5 + 8 unequal charges on the sphere S² with the Riesz repulsion 1/r²

13 classical particles lie on the unit sphere in ℝ³: 5 of kind A with charge q = 1 and 8 of kind B with charge q = 2. A pair at chord distance r has the energy qq′ times 1/r². Enclose the lowest total energy E₀.

Bounds are rounded outwards (lower ones down, upper ones up). Unless stated otherwise, gaps come from the printed bounds, and shares of the gap are rounded so that they add up.

With t = x·y = 1 − r²/2, two unit charges have f(t) = 1/(2 − 2t). The zonal polynomials of S² are P₁ = t, P₂ = (3t² − 1)/2, P₃ = (5t³ − 3t)/2, P₄ = (35t⁴ − 30t² + 3)/8, … By the addition theorem, Σ_ij z_i z_j P_k(t_ij) ≥ 0 for any weights z.

First take z = q. Then any h = Σ c_k P_k ≤ f with c₁, c₂, … ≥ 0 gives E₀ ≥ [441c₀ − 37h(1)]/2, as Σq = 21 and Σq² = 37. That is the Delsarte–Yudin problem for M = 441/37 ≈ 11.919 equal particles. If their low multipoles vanished, a particle's partners would have Σ t^j = M⟨t^j⟩ − 1, with the uniform average ⟨t^j⟩, that is −1, 2.973, −1, 1.3838, −1, … The best h of degree m touches f at the nodes t of their Gauss or Radau rule, with weights w, and proves 18.5 Σ w f. The table uses the unrounded t and w.
m | t (w) | f(t) | lower bound
1 | −0.092 (10.92) | 0.4580 | 92.5
2 | −1 (2.65), 0.199 (8.27) | 0.2500, 0.6241 | 107.7
3 | −0.641 (5.09), 0.389 (5.83) | 0.3047, 0.8178 | 116.85
4 | −1 (0.99), −0.450 (4.95), 0.444 (4.98) | 0.2500, 0.3448, 0.9001 | 119.09

A single h touches f at the same t for all pairs, whatever their charges. Instead give pairs of the kinds a and b their own h_ab = c_ab + Σ G_k[a, b] P_k ≤ f. If the matrices G_k are positive semidefinite, each multipole term T_k = ½ Σ_ij q_i q_j G_k[a_i, a_j] P_k(t_ij) is nonnegative, and E is a constant plus Σ_pairs qq′(f − h_ab) + Σ T_k. A certificate of degree 4, checked in interval arithmetic, is
h_AA = 0.8228 + 1.136 P₁ + 0.901 P₂ + 0.56 P₃ + 0.222 P₄
h_AB = 0.7898 + 0.998 P₁ + 0.715 P₂ + 0.377 P₃ + 0.12 P₄
h_BB = 0.7496 + 0.877 P₁ + 0.568 P₂ + 0.256 P₃ + 0.065 P₄
The G_k pass an exact positivity test, with determinants 0.00027, 0.00054, 0.0012, 3.0×10⁻⁵. The constant is qq′c_ab for each pair, less ½q² Σ_k G_k[a, a] for each particle:
E₀ ≥ 10 × 0.8228 + 80 × 0.7898 + 112 × 0.7496 − 2.5 × 2.819 − 16 × 1.766 = 120.0637.

Semidefinite programs give the best certificates. The middle columns are the dual optimum's nearest shell with at least 0.05 partners, as t (partners), and are uncertified.
degree | A around A | A around B | B around B | lower bound | seconds
1 | −0.015 (4) | −0.065 (5) | −0.117 (7) | 92.6 | 0.05
2 | 0.309 (2.29) | 0.238 (4.04) | 0.16 (5.17) | 108.0 | 0.07
4 | 0.622 (1.62) | 0.51 (2.16) | 0.374 (3.42) | 120.098 | 0.1
5 | 0.658 (0.8) | 0.526 (2.34) | 0.37 (3.25) | 120.474 | 0.1
6 | 0.648 (0.68) | 0.526 (2.41) | 0.374 (3.14) | 120.484 | 0.2
10 | 0.635 (0.29) | 0.525 (2.62) | 0.386 (2.83) | 120.543 | 0.3
18 | 0.634 (0.29) | 0.525 (2.62) | 0.386 (2.83) | 120.544 | 0.6

The best of 800 numerical descents (point group Cs) has its nearest pairs in these ranges (up to four in a row).
pairs | t (partners) | energy of all such pairs
A around A | 0.7 to 0.69 (1.6), 0.47 (0.4), 0.1 (0.8), −0.04 (0.4) | 9.5940
A around B | 0.59 to 0.5 (1.25), 0.42 to 0.39 (0.5), 0.05 (0.13), −0.06 (0.25) | 46.6083
B around B | 0.43 to 0.36 (3.5), −0.31 (0.25), −0.38 (0.5), −0.5 to −0.55 (2.25) | 64.7571
So 120.544 ≤ E₀ ≤ 120.960. Relative to the upper bound, the gap is 1.5% with a single h of degree 4, and with matrices 23% at degree 1, 11% at 2, 0.71% at 4, 0.40% at 5, 0.39% at 6, 0.34% at 10 and 0.34% at 18.

From unrounded values, the last gap comes from f − h on AB pairs (26%), f − h on AA pairs (20%), T₅ (11%), T₁ (10%) and other terms, each no larger (33% in all). In the degree-18 certificate, the top eigenvectors of G₁, G₂, …, times the charges, weight a B 1.71, 1.53, 1.29, 0.98, 0.53, −0.31 times as much as an A, against the charge ratio 2.